Casimir inequalities for a spin-(3/2, 3/2, ½) Heisenberg strip with three sites, one square and one pentagon per cell

Each cell n ∈ ℤ has spins aₙ, bₙ and cₙ of lengths 3/2, 3/2 and ½ (ħ = 1), and

H = Σₙ [aₙ·bₙ + aₙ·bₙ₊₁ + bₙ·aₙ₊₁ + bₙ·cₙ₊₁ + cₙ·aₙ₊₂].

Bound the ground-state energy per cell, e, in exact rationals by adding angular momenta.

Bounds are rounded outwards (lower ones down, upper ones up), but a fraction's decimal after ≈ is rounded to the nearest. The gap and percentages come from the printed bounds.

Averaged over n, let x = ⟨aₙ·bₙ⟩, y = ⟨aₙ·bₙ₊₁⟩, z = ⟨bₙ·aₙ₊₁⟩ and u = ⟨bₙ·cₙ₊₁ + cₙ·aₙ₊₂⟩/2, so that e = x + y + z + 2u. A block here is two groups of spins, with one coupling inside each and one between them. The pairs in a group of total length A add up to [A(A + 1) − Σs(s + 1)]/2, and groups of lengths A ≥ B have a scalar product in [−B(A + 1), AB]. A block's lowest level, averaged over its images under the lattice's symmetries, is a linear inequality on the means, and a linear program combines these.

Single bonds give x ≥ −15/4, y ≥ −15/4, z ≥ −15/4 and u ≥ −5/4, so e ≥ −15/4 − 15/4 − 15/4 − 5/2 = −55/4 = −13.75.

Blocks of three spins:
- a₁·(b₁ + b₂) ≥ −3/2×(3 + 1), so x + y ≥ −6 (the last optimum had −15/2).
- b₁·(a₁ + a₂) ≥ −3/2×(3 + 1), so x + z ≥ −6 (was −15/2).
- b₂·(a₁ + a₃) ≥ −3/2×(3 + 1), so y + z ≥ −6 (was −15/2).
- c₂·(b₁ + a₄) ≥ −½×(3 + 1), so u ≥ −1 (was −5/4).
Then e = (1/2)(x + y) + (1/2)(x + z) + (1/2)(y + z) + 2u ≥ −3 − 3 − 3 − 2 = −11. An optimal point is x = −3, y = −3, z = −3, u = −1.

Blocks of four spins:
- b₂·(a₁ + a₂ + a₃) ≥ −3/2×(9/2 + 1), so x + y + z ≥ −33/4 (was −9).
Then e = (x + y + z) + 2u ≥ −33/4 − 2 = −41/4 = −10.25. An optimal point is x = −13/4, y = −5/2, z = −5/2, u = −1.

Blocks of five spins:
- b₂·(a₁ + a₂ + a₃ + c₃) ≥ −3/2×(5 + 1), so x + y + z + u ≥ −9 (was −37/4).
Then e = (x + y + z + u) + u ≥ −9 − 1 = −10. An optimal point is x = −9/4, y = −7/2, z = −9/4, u = −1. Such blocks of six gain nothing in x, y, z and u alone.

Bring in the uncoupled p = ⟨bₙ·cₙ + cₙ·aₙ₊₁⟩/2, q = ⟨aₙ·cₙ + cₙ·bₙ₊₁⟩/2, r = ⟨aₙ·aₙ₊₁ + bₙ·bₙ₊₁⟩/2 and t = ⟨aₙ·aₙ₊₂ + bₙ·bₙ₊₂⟩/2, which must cancel in the end:
- With a₁ + c₁ + a₂ + a₃ of length 0, 1, 2, 3, 4 or 5, 10 b₂·(a₁ + c₁ + a₂ + a₃) + 3 (a₁·c₁ + a₁·a₂ + a₁·a₃ + c₁·a₂ + c₁·a₃ + a₂·a₃) is at least −18, −40, −54, −60, −63 or −63, so 10x + 10y + 10z + 3u + 3p + 13q + 6r + 3t ≥ −63.
- With a₁ + a₂ + a₃ of length ½, 3/2, 5/2, 7/2 or 9/2, 3 b₂·(a₁ + a₂ + a₃) + a₁·a₂ + a₁·a₃ + a₂·a₃ is at least −9, −15, −17, −18 or −18, so 3x + 3y + 3z + 2r + t ≥ −18.
- With a₁ + a₂ and c₁ + a₃ of lengths (0, 1), (0, 2), (1, 1), (1, 2), (2, 1), (2, 2), (3, 1) or (3, 2), −6 (a₁ + a₂)·(c₁ + a₃) + 2 a₁·a₂ + 9 c₁·a₃ is at least −75/4, −3/4, −91/4, −43/4, −99/4, −75/4, −99/4 or −99/4, so 9u − 6p − 6q − 4r − 6t ≥ −99/4.
- With b₁ + c₂ of length 1 or 2, −4 b₂·(b₁ + c₂) + 3 b₁·c₂ is at least −6 − 15/4 = −39/4 or −12 + 9/4 = −39/4, so 3u − 4p − 4r ≥ −39/4.
- With c₁ + a₂ of length 1 or 2, −4 a₁·(c₁ + a₂) + 3 c₁·a₂ is at least −6 − 15/4 = −39/4 or −12 + 9/4 = −39/4, so 3p − 4q − 4r ≥ −39/4.
Then e = (49/976)(10x + 10y + 10z + 3u + 3p + 13q + 6r + 3t) + (81/488)(3x + 3y + 3z + 2r + t) + (2557/1952)u + (103/1952)(9u − 6p − 6q − 4r − 6t) + (21/976)(3u − 4p − 4r) + (41/488)(3p − 4q − 4r) ≥ −3087/976 − 729/244 − 2557/1952 − 10197/7808 − 819/3904 − 1599/1952 = −76483/7808 ≈ −9.7955.

All two-group blocks of up to six among nine consecutive spins (ordered a₁, b₁, c₁, a₂, …), with 16 unknowns, give e ≥ −9.2233 from 15 inequalities, a separate certificate that is not printed. The uncoupled p, q, r and t were picked with hindsight, by trying subsets of the means in this program's certificate.

From above, take products of blocks in which two groups at full length are coupled to their least total spin. The projection theorem gives the moments, and a bond between blocks has their product. Periods of 1, 2 and 3 cells were searched.
- Single spins, repeated every cell: point a₁, c₁ up and b₁ down. Then x = −9/4, y = −9/4, z = −9/4 and u = (−3/4 + 3/4)/2 = 0, so e ≤ −27/4 = −6.75.
- Pairs: nothing lower was found.
- Up to five spins, repeated every three cells: couple c₁ + b₂ + b₃ + b₄ (spin 5) with a₃ to total spin 7/2, pointing down, so that, for example, ⟨c₁·a₃⟩ = −9/10, ⟨b₂·a₃⟩ = −27/10, ⟨cᶻ₁⟩ = −7/15, ⟨bᶻ₂⟩ = −7/5 and ⟨aᶻ₃⟩ = 7/6; point a₁, a₂ up and c₂, c₃ down. Then x = (−2×21/10 − 27/10)/3 = −23/10, y = (−2×21/10 − 27/10)/3 = −23/10, z = (−2×21/10 − 27/10)/3 = −23/10 and u = (2×7/10 + 49/75 − 9/10 − 2×3/4)/6 = −13/225, so e ≤ −3157/450 ≈ −7.0156.

Numerically, locally translation-invariant density matrices on 7 spins certify e ≥ −9.469 (1 s for the best cluster tried), and a matrix-product state of bond dimension 32 certifies e ≤ −8.313 (2 s). The gap between the rational bounds −9.2233 (from all two-group blocks) and −3157/450 is 2.21, about 27% of |e| ≈ 8.313.

The matrix-product state has x = −2.6742, y = −2.3602, z = −2.3377, u = −0.4709, p = −0.1696, q = 0.1188, r = 1.9722 and t = 1.4343 (uncertified). Its excess over −76483/7808, which includes its own error, is the sum of each inequality's slack times its multiplier:

inequality | slack | multiplier | product
10x + 10y + 10z + 3u + 3p + 13q + 6r + 3t ≥ −63 | 5.0380 | 49/976 | 0.2529
3x + 3y + 3z + 2r + t ≥ −18 | 1.2624 | 81/488 | 0.2095
u ≥ −1 | 0.5291 | 2557/1952 | 0.6931
9u − 6p − 6q − 4r − 6t ≥ −99/4 | 4.3221 | 103/1952 | 0.2281
3u − 4p − 4r ≥ −39/4 | 1.1269 | 21/976 | 0.0242
3p − 4q − 4r ≥ −39/4 | 0.8772 | 41/488 | 0.0737

These products, from the rounded means, add up to 1.4815.

With coupling J on the u bonds, e = x + y + z + 2Ju. Leaving out the uncoupled pairs, the inequalities above give:

J | optimal x, y, z, u | e ≥
0 to 1/2 | −9/4, −15/4, −9/4, −3/4 | −33/4 − (3/2)J
1/2 to 4 | −9/4, −7/2, −9/4, −1 | −8 − 2J